The total spin of the ground state of a Heisenberg magnet on a triangle with a tail

Site i has spin sᵢ and spin vector Sᵢ (ħ = 1). How large can the total spin of a ground state be, and how much does a larger spin cost?
  (a) H = 3S₁·S₂ + 3S₁·S₃ + 3S₂·S₃ + S₃·S₄, with all spins 1
  (b) H = 3S₁·S₂ + 2S₁·S₃ + 3S₂·S₃ + S₃·S₄, with all spins 1
  (c) H = 2S₁·S₂ + S₁·S₃ + S₂·S₃ + 2S₃·S₄, with spin 2 on sites 1, 2 and 4; 1 on site 3

(a) First take the state with
  the singlets S₁·S₂ = S₃·S₄ = −2
A bond between separate factors of the state gives ⟨Sᵢᶻ⟩⟨Sⱼᶻ⟩. This gives ⟨H⟩ = 3·(−2) − 2 = −8.

Over all pairs of a group with total spin S, Σ Sᵢ·Sⱼ = [S(S+1) − Σ sᵢ(sᵢ+1)]/2. Two groups of sites whose spins add up to p and q have, at total spin S, a scalar product of at least [S(S+1) − p(p+1) − q(q+1)]/2. When a block's field μ equals one of its allowed values of S, S(S+1)/2 − μS is least there. A multiplet of spin 2 or more has a member with Σᵢ Sᵢᶻ ≥ 2. On it, write H as the sum of the left sides in
  (5/2)(−S₄ᶻ) ≥ −5/2
  (1/2)[S₁·S₂ − 2(S₁ + S₂)ᶻ] ≥ (1/2)[(6 − 2·2)/2 − 4] = −3/2
  (1/2)[S₃·(S₁ + S₄) − 2(S₁ + S₃ + S₄)ᶻ] ≥ (1/2)[(6 − 2 − 6)/2 − 4] = −5/2
  (1/2)[S₃·(S₂ + S₄) − 2(S₂ + S₃ + S₄)ᶻ] ≥ −5/2
  (5/2)[S₁·S₂ + S₁·S₃ + S₂·S₃ − (S₁ + S₂ + S₃)ᶻ] ≥ (5/2)[(2 − 3·2)/2 − 1] = −15/2
  (9/2)Σᵢ Sᵢᶻ ≥ 9
The shared terms add up: −5/2 − (1/2)·2 − (1/2)·2 + 9/2 = 0 for S₄ᶻ; 1/2 + 5/2 = 3 for S₁·S₂, S₁·S₃, S₂·S₃; −(1/2)·2 − (1/2)·2 − 5/2 + 9/2 = 0 for S₁ᶻ, S₂ᶻ, S₃ᶻ; 1/2 + 1/2 = 1 for S₃·S₄. So its energy is at least −15/2 = −7.5.

Every ground state therefore has spin at most 1, and reaching spin 2 costs at least −15/2 + 8 = 1/2 = 0.5. Numerically (uncertified) the two energies are −9.459 and −6.708, so that is 18% of the true cost.

(b) First take the state with
  S₂ + S₄ (spin 2) and S₁ + S₃ (spin 2) coupled to spin 0, with scalar product −6
In a group of sites at its largest spin p, Sᵢ acts as sᵢ/p times the group's spin, and an inner bond gives sᵢsⱼ. This gives ⟨H⟩ = 3·(−3/2) + 2 + 3·(−3/2) − 3/2 = −17/2 = −8.5.

If the spins of two groups of sites add up to p ≥ q, the scalar product of their spin vectors is at least −q(p + 1). A multiplet of spin 2 or more has a member with Σᵢ Sᵢᶻ ≥ 2. On it, write H as the sum of the left sides in
  2(−S₄ᶻ) ≥ −2
  (1/2)[S₁·S₂ − (S₁ + S₂)ᶻ] ≥ (1/2)[(2 − 2·2)/2 − 1] = −1
  (1/2)[S₃·S₄ − (S₃ + S₄)ᶻ] ≥ −1
  (1/2)S₂·(S₁ + S₃) ≥ −(1/2)·1·3 = −3/2
  (1/2)S₃·(S₂ + S₄) ≥ −3/2
  2[S₁·S₂ + S₁·S₃ + S₂·S₃ − (S₁ + S₂ + S₃)ᶻ] ≥ 2[(2 − 3·2)/2 − 1] = −6
  (5/2)Σᵢ Sᵢᶻ ≥ 5
Here −2 − 1/2 + 5/2 = 0 for S₄ᶻ; 1/2 + 1/2 + 2 = 3 for S₁·S₂, S₂·S₃; −1/2 − 2 + 5/2 = 0 for S₁ᶻ, S₂ᶻ, S₃ᶻ; 1/2 + 1/2 = 1 for S₃·S₄. So its energy is at least −8.

Every ground state therefore has spin at most 1, and reaching spin 2 costs at least −8 + 17/2 = 1/2 = 0.5. Numerically the two energies are −8.736 and −6.435, so that is 22% of the true cost.

(c) First take the state with
  S₄ and S₃ coupled to spin 1 up, with scalar product −3 and ⟨S₃ᶻ⟩ = −1/2, ⟨S₄ᶻ⟩ = 3/2
  the singlet S₁·S₂ = −6
The moments follow from a rule: if spins p and q are coupled to total spin S with Sᶻ = S, the first has the mean z component [S(S+1) + p(p+1) − q(q+1)]/(2S + 2). This gives ⟨H⟩ = 2·(−6) + 2·(−3) = −18.

A multiplet of spin 3 or more has a member with Σᵢ Sᵢᶻ ≥ 3. On it, write H as the sum of the left sides in
  −S₄ᶻ ≥ −2
  S₁·S₂ − 2(S₁ + S₂)ᶻ ≥ (6 − 2·6)/2 − 4 = −7
  S₃·S₄ ≥ −1·3 = −3
  S₃·S₄ − 2(S₃ + S₄)ᶻ ≥ (6 − 2 − 6)/2 − 4 = −5
  S₁·S₂ + S₁·S₃ + S₂·S₃ − (S₁ + S₂ + S₃)ᶻ ≥ (2 − 2·6 − 2)/2 − 1 = −7
  3Σᵢ Sᵢᶻ ≥ 9
Here −1 − 1·2 + 3 = 0 for S₄ᶻ; 1 + 1 = 2 for S₁·S₂, S₃·S₄; −1·2 − 1 + 3 = 0 for S₁ᶻ, S₂ᶻ, S₃ᶻ. So its energy is at least −15.

Every ground state therefore has spin at most 2, and reaching spin 3 costs at least −15 + 18 = 3. Numerically the two energies are −18.000 and −13.662, so that is 69% of the true cost.